Using the spin of an open shell in a 2-RDM bound: 6 electrons in 6 orbitals of triplet tetramethyleneethane with its C2–C4 bond stretched to 2.70 Å

Triplet tetramethyleneethane (C₆H₈, SMILES C=C([CH2])C(=C)[CH2], with its heavy atoms numbered from the left), with its C2–C4 bond stretched from 1.49 to 2.70 Å. Bond lengths in Å: C4–C5, C4–C6 1.38. We keep 6 electrons in 6 delocalized ROHF/6-31G orbitals of the triplet, named by their main parts, and freeze the other 38. Filled in the mean field: 1 = π(C5–C4–C6), 2 = σ(C2–C4). Half filled: 3 = [p(C1) − p(C3)] + [p(C5) − p(C6)], 4 = [p(C1) − p(C3)] − [p(C5) − p(C6)]. Empty: 5 = σ*(C2–C4), 6 = π*(C5–C4–C6).

H = Σ h_pq E_pq + ½ Σ (pq|rs)(E_pq E_rs − δ_qr E_ps), where E_pq = a_p†a_q + b_p†b_q, and a and b annihilate up and down electrons. Our bounds are for this finite model, defined by these rounded integrals, with h_pq = h_qp, (pq|rs) = (qp|rs) = (rs|pq) and all others zero. All energies are in millihartree.
h11 = −1814, h22 = −1819, h33 = −1284, h44 = −1284, h55 = −1631, h66 = −1483, h16 = 211, h24 = 1, h25 = 191, h34 = 168, h45 = −3
(11|11) = 400, (11|22) = 289, (11|33) = 239, (11|44) = 239, (11|55) = 305, (11|66) = 418, (22|22) = 444, (22|33) = 222, (22|44) = 222, (22|55) = 447, (22|66) = 309, (33|33) = 248, (33|44) = 248, (33|55) = 231, (33|66) = 246, (44|44) = 248, (44|55) = 231, (44|66) = 246, (55|55) = 482, (55|66) = 333, (66|66) = 457
(12|12) = 10, (13|13) = 49, (14|14) = 49, (15|15) = 9, (16|16) = 99, (23|23) = 1, (24|24) = 1, (25|25) = 166, (26|26) = 15, (34|34) = 130, (35|35) = 1, (36|36) = 47, (45|45) = 1, (46|46) = 48, (56|56) = 15
(11|16) = −51, (11|24) = −1, (11|25) = −100, (11|34) = −109, (22|16) = −74, (22|45) = 1, (33|16) = 12, (44|16) = 12, (55|16) = −84, (55|45) = 1, (66|16) = −64, (66|24) = −1, (66|25) = −117, (66|34) = −114
(12|15) = −9, (12|26) = −11, (12|56) = 11, (13|14) = −49, (13|36) = 46, (13|46) = −46, (14|36) = −46, (14|46) = 46, (14|56) = −1, (15|26) = 10, (15|56) = −11, (16|25) = 47, (16|34) = −25, (16|45) = −1, (24|25) = 1, (25|34) = 59, (26|56) = −14, (34|35) = −1, (36|46) = −47

How cheaply can we narrow the window on the energy E of the lowest triplet, and how much comes from its spin alone? The variational 2-RDM (two-electron reduced density matrix) lower bound, or bootstrap, is a semidefinite program. Its unknowns are the one- and two-body moments (expectation values), and it minimizes ⟨H⟩ under conditions that the true state meets. The moments that it finds, the minimizer, need not be those of any state. They can be taken real, and averaged over spin rotations and the changes of orbitals' signs that leave H unchanged. For an open shell, averaging over rotations makes the program smaller but the bound weaker. We start with the sum rules ⟨N⟩ = 6, ⟨E_pq N⟩ = 6⟨E_pq⟩ and ⟨S²⟩ = 2, and with ⟨O†O⟩ ≥ 0 for every O that removes two electrons (the P condition), adds two (Q) or moves one (G). Our plan from the start is to take the state with Sz = S in place of the average over rotations. In the first step we compare that with some cheap conditions, and then we set a target for the gap. At each later step we try further conditions, going on to larger ones, up to a limit, if none gains much. We shortlist them by their results, and from that list keep the cheapest that meets the target, or else the cheapest that gains at least nine tenths as much as the best.

For orbital 1, say, α1 = a1†a1, β1 = b1†b1, α1′ = 1 − α1, n1 = E11, m1 = 2 − n1, S1 is its spin, and z1 and s1 project on zero and single occupation. A configuration lists the number of electrons in each orbital. The upper bound comes from a truncated configuration-interaction (CI) trial state, here CI with a fixed number of electrons in each group of orbitals (2 in {1,6}, 2 in {2,5}, 2 in {3,4}), at −6086.33. Its main configurations, with their weights rounded down, are 221100 85.0%, 201120 7.0%, 121101 3.2%, 021102 1.7%, 120201 0.82%, 122001 0.82%. We build several such states with the help of full CI, which is affordable here, and pick one with a small error. Full CI also guides the search, by showing how much is left to gain. Numbers are computed in floating point unless they are called proved. Proved bounds are rounded outwards. Unproved energies and gains can be off by 1 in their last digit, as we round them so that they add up. Working uses the printed numbers, an expectation value given without working uses the unrounded moments, and a 0 may be a small number rounded.

Step 1. P, Q and G give −6097.17, which leaves a gap of 10.84. We show a few of the moments, rounded, in units of 10⁻⁴. We mostly pick ones that differ a lot from the trial state's, or that a test below depends on.
moment | meaning | trial state | minimizer
z1 | π(C5–C4–C6) empty | 191 | 464
S1·S4 | spin correlation of π(C5–C4–C6) and orbital 4 | −75 | −204
S2·S3 | spin correlation of σ(C2–C4) and orbital 3 | −8 | 173
S2·S4 | spin correlation of σ(C2–C4) and orbital 4 | −8 | 210
S3·S5 | spin correlation of orbital 3 and σ*(C2–C4) | −4 | 216
E61 | an electron from π(C5–C4–C6) to π*(C5–C4–C6) | −77 | −84
E61E52 | electrons from π(C5–C4–C6) to π*(C5–C4–C6) and from σ(C2–C4) to σ*(C2–C4) | −922 | −1620
Against the trial state, the minimizer changes the terms of H that move no electrons by +13.4. Among the others, it saves most on moving an electron from π(C5–C4–C6) to π*(C5–C4–C6) (−7.5), then two electrons from π(C5–C4–C6) and σ(C2–C4) to σ*(C2–C4) and π*(C5–C4–C6) (−6.7), then a pair from π(C5–C4–C6) to π*(C5–C4–C6) (−2.8).

In this step we search separately for inequalities that involve the total spin, and reserve up to two numbered tests for them, even if other kinds of test promise more. To find the other numbered tests, we scan thousands of simple inequalities at the minimizer, and pick a few that it breaks, favouring short ones with a large estimated gain.

(1) Let T = S2 + S5, the spin of σ(C2–C4) and σ*(C2–C4), and R = S − T. They must couple to spin 1, so T·S = ½(S² + T² − R²) is 0 if T² = 0, and otherwise has these ranges: T² = ¾, −½ to 1; T² = 2, −1 to 2. So 4 T² − 3 T·S ≥ 0.
⟨T²⟩ = ⟨¾ s2 + ¾ s5 + 2 S2·S5⟩ = ¾(52) + ¾(84) + 2(−21) = 60
⟨T·R⟩ = ⟨S1·S2 + S2·S3 + S2·S4 + S2·S6 + S1·S5 + S3·S5 + S4·S5 + S5·S6⟩ = −9 + 173 + 210 + 38 + 23 + 216 + 181 + (−43) = 789
With T·S = T² + T·R, ⟨4 T² − 3 T·S⟩ = ⟨T² − 3 T·R⟩ = 60 − 3(789) = −2307, which is impossible. The trial state gives 350.

(2) While σ(C2–C4) holds one electron, the other orbitals have spin ½ or 3/2, to make 1 in all. Then S2·S = ½(S² + S2² − (S − S2)²) is 1 or −½. So S2·S ≤ s2.
⟨S2·S⟩ = ⟨¾ s2 + S1·S2 + S2·S3 + S2·S4 + S2·S5 + S2·S6⟩ = ¾(52) + (−9) + 173 + 210 + (−21) + 38 = 430
⟨s2 − S2·S⟩ = 52 − 430 = −378, which is impossible. The trial state gives 70. Mixing in 378/448 ≈ 84% of the trial state would repair it, so alone it can close at most that much of the gap.

(3) X = β1′ + α4 − α1′ takes integer values, so X(X − 1) ≥ 0.
⟨½X(X − 1)⟩ = ⟨α1′ − α1′β1′ − α1′α4 + β1′α4⟩ = 488 − 464 − 379 + 242 = −113, which is impossible. The trial state gives 246.

Erdahl's T1 condition is ⟨O†O + OO†⟩ ≥ 0 for any sum O of products of three annihilators. The three-body terms cancel. T2 is like T1, but for products of a creator followed by two annihilators. T2′ extends T2 by letting each of its two squares add its own single annihilators, on any of the same orbitals, to O. Braces limit O to some orbitals. Three sets in braces give the orbitals for each of O's three factors. We can ask that a few orbitals have a positive reduced density matrix, with only the electron numbers and spins that the other orbitals can complete. Its higher moments are new unknowns, shared with any other condition on those orbitals.
A condition's cost is its number of Lagrange multipliers: one for an equation or inequality, and r(r + 1)/2 for each spin block with r rows, which makes 2034 for P, Q and G. Its least eigenvalue is that of its matrix at the current minimizer, in the moments' units, with a row for each distinct product of operators. Its gain is the rise in the bound when we add it and solve again. A density matrix has a row for each allowed state. Higher moments are chosen to make the least eigenvalue as large as possible, even where kept conditions share them.
Instead of averaging over rotations, we can take the member |ψ⟩ of the multiplet with Sz = S. Its up and down moments are then separate unknowns, the sum rules say that N↑ − 4, N↓ − 2 and S₊ = Σ a_p†b_p annihilate it, and each block has one change in Sz instead of one spin.
To search for good orbitals for a type of condition, we estimate the gains of many choices, solve with up to three of the most promising, and list the best. Other candidates may just take the orbitals of a numbered test. In all we solve with 15 conditions, and list 9.
condition | cost | least eigenvalue | gain
(2) alone | 1 | – | 0.11
(2) for every choice of orbitals | 6 | – | 0.90
(1) for every choice of orbitals | 15 | – | 1.19
density matrix of {1,4} | 15 | −28 | 0.12
T1 on {1,2}{5,6}{3,4,5,6} | 355 | −411 | 4.96
T2 on {1,6}†{1,3,4}{3,4,6} | 484 | −376 | 4.87
T2′ on {3,4,6} | 606 | −396 | 1.89
density matrix of {1,2,5,6} | 813 | −5.2 | 6.99
P, Q and G for Sz = S | 5772 | – | 7.31
Taking Sz = S gains most in this table, but we put a low cap on the others' cost. Adding all of T1 instead would gain 8.78 at a cost of 2695. As planned, we take Sz = S from now on, and the gap falls to 3.53. We set a target of 0.5.

Step 2.
moment | meaning | trial state | minimizer
m1m2 | holes in π(C5–C4–C6) times holes in σ(C2–C4) | 208 | 470
m2n6 | holes in σ(C2–C4) times electrons in π*(C5–C4–C6) | 208 | 398
α3 − β3 | spin density of orbital 3 | 9633 | 9604
α4 − β4 | spin density of orbital 4 | 9635 | 9605
S2·S6 | spin correlation of σ(C2–C4) and π*(C5–C4–C6) | 7 | 26

(4) The spin of π*(C5–C4–C6) can couple to σ(C2–C4) only while that holds one electron, and S2·S6 is −¾ in a singlet and ¼ in a triplet. So S2·S6 ≤ ¼ s2.
⟨¼ s2 − S2·S6⟩ = ¼(46) − 26 = −14.5, which is impossible. The trial state gives 9.4.

(5) X = β5 + β6 − α2′ takes integer values, so X(X − 1) ≥ 0.
⟨½X(X − 1)⟩ = ⟨α2′ − α2′β5 − α2′β6 + β5β6⟩ = 802 − 791 − 69 + 40 = −18, which is impossible. The trial state gives 3.8. So alone it can close at most 18/21.8 ≈ 83% of the gap.

Spin-resolved P, Q and G count only the part of O|ψ⟩ whose spin equals its Sz = M ≥ 0. With O′ = [S₊, O] and O″ = [S₊, O′], its squared norm is ⟨O†O⟩ − ⟨O′†O′⟩/(2M + 2) + ⟨O″†O″⟩/(2(2M + 2)(2M + 3)).
We solve with 11 conditions, and list 9.
condition | cost | least eigenvalue | gain
(5) alone | 1 | – | 0.02
(4) for every choice of orbitals | 30 | – | 0.06
(5) for every choice of orbitals | 60 | – | 0.02
T1 on {2,5,6} | 92 | −25 | 0.26
T2 on {2,6} | 116 | −17 | 0.02
T1 on {5}{1,2,5}{2,5,6} | 194 | −70 | 1.06
spin-resolved Q | 906 | −15 | 0.05
spin-resolved P | 906 | −13 | 0.06
spin-resolved G | 3960 | −31 | 0.48
We keep T1 on {5}{1,2,5}{2,5,6}, and the gap falls to 2.47.

Step 3. The unit is now 10⁻⁵.
moment | meaning | trial state | minimizer
m2n5 | holes in σ(C2–C4) times electrons in σ*(C2–C4) | 31054 | 31763
n5n6 | electrons in σ*(C2–C4) times electrons in π*(C5–C4–C6) | 2080 | 3003
α2 − β2 | spin density of σ(C2–C4) | −21 | 463
α5 − β5 | spin density of σ*(C2–C4) | 33 | 463
E61E52 | electrons from π(C5–C4–C6) to π*(C5–C4–C6) and from σ(C2–C4) to σ*(C2–C4) | −9225 | −12699

(6) This tests the amplitude for moving a pair from σ*(C2–C4) to π*(C5–C4–C6) with the T1 operators u = a2a5b5 and v = a2a6b6, writing (u,v) for ⟨u†v + vu†⟩.
(u,u) = ⟨α2α5β5 + α2′α5′β5′⟩ = ⟨α2′ − α2′α5 − α2′β5 + α5β5⟩ = 8016 − 7911 − 7741 + 7659 = 23
(v,v) = ⟨α2α6β6 + α2′α6′β6′⟩ = ⟨α2′ − α2′α6 − α2′β6 + α6β6⟩ = 8016 − 550 − 611 + 2012 = 8867
(u,v) = ⟨a6†b6†b5a5⟩ = 885
For O = 13u − v, (O,O) = 169(23) + 8867 − 26(885) = −10256, which is impossible. The trial state gives 8774.

We solve with 10 conditions, and list 8.
condition | cost | least eigenvalue | gain
T1 on {2}{5,6}{5,6} | 32 | −64 | 0.06
T1 on {1,2,6} | 92 | −149 | 0.11
T2 on {3,4} | 116 | −5.2 | 0.00
density matrix of {2,5,6} | 205 | – | 0.31
T1 on {1,2,5,6} | 620 | −579 | 1.16
spin-resolved P | 906 | −162 | 0.09
spin-resolved Q | 906 | −108 | 0.03
spin-resolved G | 3960 | −424 | 0.31
We keep T1 on {1,2,5,6}, and the gap falls to 1.31.

Step 4. The unit is now 10⁻⁴.
moment | meaning | trial state | minimizer
α2 − β2 | spin density of σ(C2–C4) | −2 | 25
α5 − β5 | spin density of σ*(C2–C4) | 3 | 35
S5·S6 | spin correlation of σ*(C2–C4) and π*(C5–C4–C6) | −39 | −51
E41E63 | electrons from π(C5–C4–C6) to orbital 4 and from orbital 3 to π*(C5–C4–C6) | 1039 | 1082
E61E52 | electrons from π(C5–C4–C6) to π*(C5–C4–C6) and from σ(C2–C4) to σ*(C2–C4) | −922 | −1171
Against the trial state, the minimizer changes the terms of H that move no electrons by +1.82. Among the others, it saves most on moving two electrons from π(C5–C4–C6) and σ(C2–C4) to σ*(C2–C4) and π*(C5–C4–C6) (−2.38).

(7) This tests the amplitude for moving two electrons from π(C5–C4–C6) and orbital 3 to orbital 4 and π*(C5–C4–C6) with the T1 operators u = a3a6b6, v = a1b3a6, w = a4a6b6 and x = a1b1a3.
(u,u) = ⟨α3α6β6 + α3′α6′β6′⟩ = ⟨1 − α3 − α6 − β6 + α3α6 + α3β6 + α6β6⟩ = 186
(v,v) = ⟨α1β3α6 + α1′β3′α6′⟩ = ⟨α1′ − α1′β3 − α1′α6 + β3α6⟩ = 185
(w,w) = ⟨α4α6β6 + α4′α6′β6′⟩ = ⟨1 − α4 − α6 − β6 + α4α6 + α4β6 + α6β6⟩ = 187
(x,x) = ⟨α1β1α3 + α1′β1′α3′⟩ = ⟨α3 + α1′β1′ − α1′α3 − β1′α3⟩ = 9209
(u,v) = ⟨−a3†b6†b3a1⟩ = 133
(u,w) = ⟨−a4†a3 + a4†a3α6 + a4†a3β6⟩ = 7
(u,x) = ⟨a6†b6†b1a1⟩ = −1319
(v,w) = ⟨−a4†b6†b3a1⟩ = −137
(v,x) = ⟨a6†b3†b1a3⟩ = −906
(w,x) = 0
For O = 18u − 16v − 12w + x, (O,O) = 324(186) + 256(185) + 144(187) + 9209 − 576(133) − 432(7) + 36(−1319) + 384(−137) − 32(−906) − 24(0) = −6971, which is impossible. The trial state gives 2238.

We solve with 16 conditions, and list 11.
condition | cost | least eigenvalue | gain
T1 on {1,3,6} | 92 | −3.0 | 0.00
T2 on {3,4} | 116 | −0.97 | 0.00
T1 on {1,6}{1,6}{3,4} | 116 | −18 | 0.28
density matrix of {2,5,6} | 205 | – | 0.09
T1 on {1,6}{1,6}{2,3,4} | 252 | −18 | 0.29
T1 on {1,3,4,6} | 620 | −18 | 0.36
spin-resolved P | 906 | −10 | 0.06
spin-resolved Q | 906 | −10 | 0.06
T2 on {1,2,5} | 1422 | −3.8 | 0.02
T2′ on {1,6}†{1,6}{2,3,4} | 2318 | −24 | 0.15
spin-resolved G | 3960 | −23 | 0.20
We keep T1 on {1,3,4,6}, and the gap falls to 0.95.

Step 5.
moment | meaning | trial state | minimizer
m1n5 | holes in π(C5–C4–C6) times electrons in σ*(C2–C4) | 208 | 162
n5n6 | electrons in σ*(C2–C4) times electrons in π*(C5–C4–C6) | 208 | 159
α2 − β2 | spin density of σ(C2–C4) | −2 | 11
α4 − β4 | spin density of orbital 4 | 9635 | 9622
E61E52 | electrons from π(C5–C4–C6) to π*(C5–C4–C6) and from σ(C2–C4) to σ*(C2–C4) | −922 | −1064

We solve with 20 conditions, and list 12. From a long list like this one we also drop some at random, but never the best of all.
condition | cost | least eigenvalue | gain
T1 on {1,6}{1,6}{2,3,4} | 252 | −5.3 | 0.01
spin-resolved Q | 906 | −8.4 | 0.02
spin-resolved P | 906 | −11 | 0.03
T2′ on {1,2,5} | 1896 | −2.4 | 0.01
T1 on {2,5}{4,6}{1,2,3,5,6} | 1962 | −7.5 | 0.04
T1 on {2,3,4,5,6} | 2660 | −20 | 0.04
spin-resolved G | 3960 | −15 | 0.08
T1 on {1,2,5}{1,2,4,5}{1,2,3,5,6} | 4304 | −17 | 0.09
T2 on {1,2,5,6}†{2,5}{1,2,5,6} | 5112 | −10 | 0.22
T2 on {1,2,5,6} | 8432 | −11 | 0.39
all of T1 | 8610 | −22 | 0.20
T2′ on {1,2,5,6} | 9912 | −22 | 0.51
The last addition has cut the gain of T1 on {1,6}{1,6}{2,3,4} from 0.29 to 0.01. We keep T2′ on {1,2,5,6}, and the gap falls to 0.44.

That meets the target. All three spin-resolved conditions, in place of our additions, would leave 3.01. Leaving out each addition in turn would lose 0.00, 0.00, 0.17 and 0.51. So T1 on {1,2,5,6}, the costliest that the target can spare, could now be dropped, which would save 620 and leave a gap of 0.44. For comparison, P, Q and G for Sz = S would leave 0.75 with all of T1 at a cost of 8610, or 0.25 with all of T2′ at a cost of 109632.

For the conditions that we kept, the Lagrange multipliers write H as a constant plus terms with nonnegative expectation values (a sum-of-squares certificate, too long to print). Rounding them and the trial state, checking in exact arithmetic and rounding the result outwards proves −6086.78 ≤ E ≤ −6086.33.
Evaluating the certificate in the trial state shows where the remaining gap is, rounded so as to add up: 0.02 in P, 0.03 in Q, 0.18 in G, 0.01 in T1 on {1,2,5,6} and 0.20 in T2′ on {1,2,5,6}. The other conditions have under 0.01 each. Full CI gives −6086.46, so 0.13 of the gap is the trial state's own error.